Anticommuting sets for the transverse-field Ising model on the complete graph of five sites

Each site has a spin ½ with Pauli matrices X, Y, Z, and a string is a product of these. Enclose the lowest eigenvalue E₀ of
  (a) H = −Z₁Z₂ − Z₁Z₃ − Z₁Z₄ − Z₁Z₅ − Z₂Z₃ − Z₂Z₄ − Z₂Z₅ − Z₃Z₄ − Z₃Z₅ − Z₄Z₅ − X₁ − X₂ − X₃ − X₄ − X₅
  (b) H = −2Z₁Z₂ − 2Z₁Z₃ − 2Z₁Z₄ − 2Z₁Z₅ − 2Z₂Z₃ − 2Z₂Z₄ − 2Z₂Z₅ − 2Z₃Z₄ − 2Z₃Z₅ − 2Z₄Z₅ − 3X₁ − 3X₂ − 3X₃ − 3X₄ − 3X₅

Bounds are rounded outwards (lower ones down, upper ones up). Percentages come from the rounded numbers as printed.

(a) Giving each term its own lowest eigenvalue, E₀ ≥ −15. These terms anticommute:
  Z₁Z₂ with X₁, X₂
  Z₁Z₃ with X₁, X₃
  Z₁Z₄ with X₁, X₄
  Z₁Z₅ with X₁, X₅
  Z₂Z₃ with X₂, X₃
  Z₂Z₄ with X₂, X₄
  Z₂Z₅ with X₂, X₅
  Z₃Z₄ with X₃, X₄
  Z₃Z₅ with X₃, X₅
  Z₄Z₅ with X₄, X₅
A sum Σ aP of mutually anticommuting strings squares to Σ a², so it is at least −√(Σ a²). Splitting the terms into such groups,
  −X₁ − Z₁Z₂ ≥ −√(1 + 1) = −√2
  −X₂ − Z₂Z₃ ≥ −√(1 + 1) = −√2
  −X₃ − Z₁Z₃ ≥ −√(1 + 1) = −√2
  −X₄ − Z₁Z₄ ≥ −√(1 + 1) = −√2
  −X₅ − Z₁Z₅ ≥ −√(1 + 1) = −√2
  −Z₂Z₄ − Z₃Z₄ − Z₂Z₅ − Z₃Z₅ − Z₄Z₅ ≥ −5 (term by term)
and E₀ ≥ −5 − 5√2 ≥ −12.0711.

Putting a = ⟨P⟩ gives Σ⟨P⟩² ≤ 1 on any such set. These inequalities can be added with weights, even where the sets overlap. The weighted sets
  1 × {Z₁Z₂, X₁}
  1 × {Z₁Z₃, X₁}
  1 × {Z₂Z₃, X₂}
  1 × {Z₁Z₄, X₄}
  1 × {Z₂Z₄, X₂}
  1 × {Z₃Z₄, X₃}
  1 × {Z₁Z₅, X₅}
  1 × {Z₂Z₅, X₅}
  1 × {Z₃Z₅, X₃}
  1 × {Z₄Z₅, X₄}
add up to ⟨Z₁Z₂⟩² + ⟨Z₁Z₃⟩² + ⟨Z₁Z₄⟩² + ⟨Z₁Z₅⟩² + ⟨Z₂Z₃⟩² + ⟨Z₂Z₄⟩² + ⟨Z₂Z₅⟩² + ⟨Z₃Z₄⟩² + ⟨Z₃Z₅⟩² + ⟨Z₄Z₅⟩² + 2⟨X₁⟩² + 2⟨X₂⟩² + 2⟨X₃⟩² + 2⟨X₄⟩² + 2⟨X₅⟩² ≤ 10. By Cauchy–Schwarz, with each squared coupling divided by its coefficient in that sum,
  ⟨H⟩² ≤ 10·(1 + 1 + 1 + 1 + 1 + 1 + 1 + 1 + 1 + 1 + 1/2 + 1/2 + 1/2 + 1/2 + 1/2) = 125,
so E₀ ≥ −5√5 ≥ −11.1804.

For an upper bound, take these blocks side by side (unnormalized, with Z = 1 on ↑):
  |↑↓⟩ + |↓↑⟩ + 7|↓↓⟩ on sites 1 and 2, with ⟨X₁⟩ = ⟨X₂⟩ = 14/51, ⟨Z₁⟩ = ⟨Z₂⟩ = −49/51, ⟨Z₁Z₂⟩ = 47/51
  |↑↓⟩ + |↓↑⟩ + 7|↓↓⟩ on sites 3 and 4, with ⟨X₃⟩ = ⟨X₄⟩ = 14/51, ⟨Z₃⟩ = ⟨Z₄⟩ = −49/51, ⟨Z₃Z₄⟩ = 47/51
  |↑⟩ + 7|↓⟩ on site 5, with ⟨X₅⟩ = 7/25, ⟨Z₅⟩ = −24/25
A term's mean is the product of its parts' means in the blocks. This gives ⟨H⟩ = −47/51 − (−49/51)·(−49/51) − (−49/51)·(−49/51) − (−49/51)·(−24/25) − (−49/51)·(−49/51) − (−49/51)·(−49/51) − (−49/51)·(−24/25) − 47/51 − (−49/51)·(−24/25) − (−49/51)·(−24/25) − 14/51 − 14/51 − 14/51 − 14/51 − 7/25 ≤ −10.6030.

Hence −11.1804 ≤ E₀ ≤ −10.6030, a gap of 5.4% of the trial energy's depth below the spectrum's mean (at 0). Numerically (uncertified) E₀ ≈ −10.6402, so the lower bound has 94% of the slack. In the numerical ground state the sets have Σ⟨P⟩² ≈ 0.94, 0.94, 0.94, 0.94, 0.94, 0.94, 0.94, 0.94, 0.94, 0.94. Equality in the bound would need, among other things, ⟨X₁⟩ ≈ 0.45, ⟨X₂⟩ ≈ 0.45 and ⟨X₃⟩ ≈ 0.45, where that state has 0.26, 0.26 and 0.26.

(b) Term by term, E₀ ≥ −35. Grouping the terms,
  −3X₁ − 2Z₁Z₂ ≥ −√(9 + 4) = −√13
  −3X₂ − 2Z₂Z₃ ≥ −√(9 + 4) = −√13
  −3X₃ − 2Z₁Z₃ ≥ −√(9 + 4) = −√13
  −3X₄ − 2Z₁Z₄ ≥ −√(9 + 4) = −√13
  −3X₅ − 2Z₁Z₅ ≥ −√(9 + 4) = −√13
  −2Z₂Z₄ − 2Z₃Z₄ − 2Z₂Z₅ − 2Z₃Z₅ − 2Z₄Z₅ ≥ −10 (term by term)
and E₀ ≥ −10 − 5√13 ≥ −28.0278.

The weighted sets
  1 × {Z₁Z₂, X₁}
  1 × {Z₁Z₃, X₁}
  1 × {Z₂Z₃, X₂}
  1 × {Z₁Z₄, X₄}
  1 × {Z₂Z₄, X₂}
  1 × {Z₃Z₄, X₃}
  1 × {Z₁Z₅, X₅}
  1 × {Z₂Z₅, X₅}
  1 × {Z₃Z₅, X₃}
  1 × {Z₄Z₅, X₄}
add up to ⟨Z₁Z₂⟩² + ⟨Z₁Z₃⟩² + ⟨Z₁Z₄⟩² + ⟨Z₁Z₅⟩² + ⟨Z₂Z₃⟩² + ⟨Z₂Z₄⟩² + ⟨Z₂Z₅⟩² + ⟨Z₃Z₄⟩² + ⟨Z₃Z₅⟩² + ⟨Z₄Z₅⟩² + 2⟨X₁⟩² + 2⟨X₂⟩² + 2⟨X₃⟩² + 2⟨X₄⟩² + 2⟨X₅⟩² ≤ 10. By Cauchy–Schwarz,
  ⟨H⟩² ≤ 10·(4 + 4 + 4 + 4 + 4 + 4 + 4 + 4 + 4 + 4 + 9/2 + 9/2 + 9/2 + 9/2 + 9/2) = 625,
so E₀ ≥ −25.

For an upper bound, take these blocks side by side:
  5|↑⟩ + |↓⟩ on site 1, with ⟨X₁⟩ = 5/13, ⟨Z₁⟩ = 12/13
  5|↑⟩ + |↓⟩ on site 2, with ⟨X₂⟩ = 5/13, ⟨Z₂⟩ = 12/13
  5|↑⟩ + |↓⟩ on site 3, with ⟨X₃⟩ = 5/13, ⟨Z₃⟩ = 12/13
  5|↑⟩ + |↓⟩ on site 4, with ⟨X₄⟩ = 5/13, ⟨Z₄⟩ = 12/13
  5|↑⟩ + |↓⟩ on site 5, with ⟨X₅⟩ = 5/13, ⟨Z₅⟩ = 12/13
This gives ⟨H⟩ = −2·(12/13)·(12/13) − 2·(12/13)·(12/13) − 2·(12/13)·(12/13) − 2·(12/13)·(12/13) − 2·(12/13)·(12/13) − 2·(12/13)·(12/13) − 2·(12/13)·(12/13) − 2·(12/13)·(12/13) − 2·(12/13)·(12/13) − 2·(12/13)·(12/13) − 3·(5/13) − 3·(5/13) − 3·(5/13) − 3·(5/13) − 3·(5/13) = −3855/169 ≤ −22.8106.

Hence −25 ≤ E₀ ≤ −22.8106, a gap of 9.6% of the trial energy's depth below the spectrum's mean (at 0). Numerically E₀ ≈ −23.0000, so the lower bound has 91% of the slack. In the ground state the sets have Σ⟨P⟩² ≈ 0.87, 0.87, 0.87, 0.87, 0.87, 0.87, 0.87, 0.87, 0.87, 0.87. Equality in the bound would need, among other things, ⟨X₁⟩ ≈ 0.60, ⟨X₂⟩ ≈ 0.60 and ⟨X₃⟩ ≈ 0.60, where that state has 0.43, 0.43 and 0.43.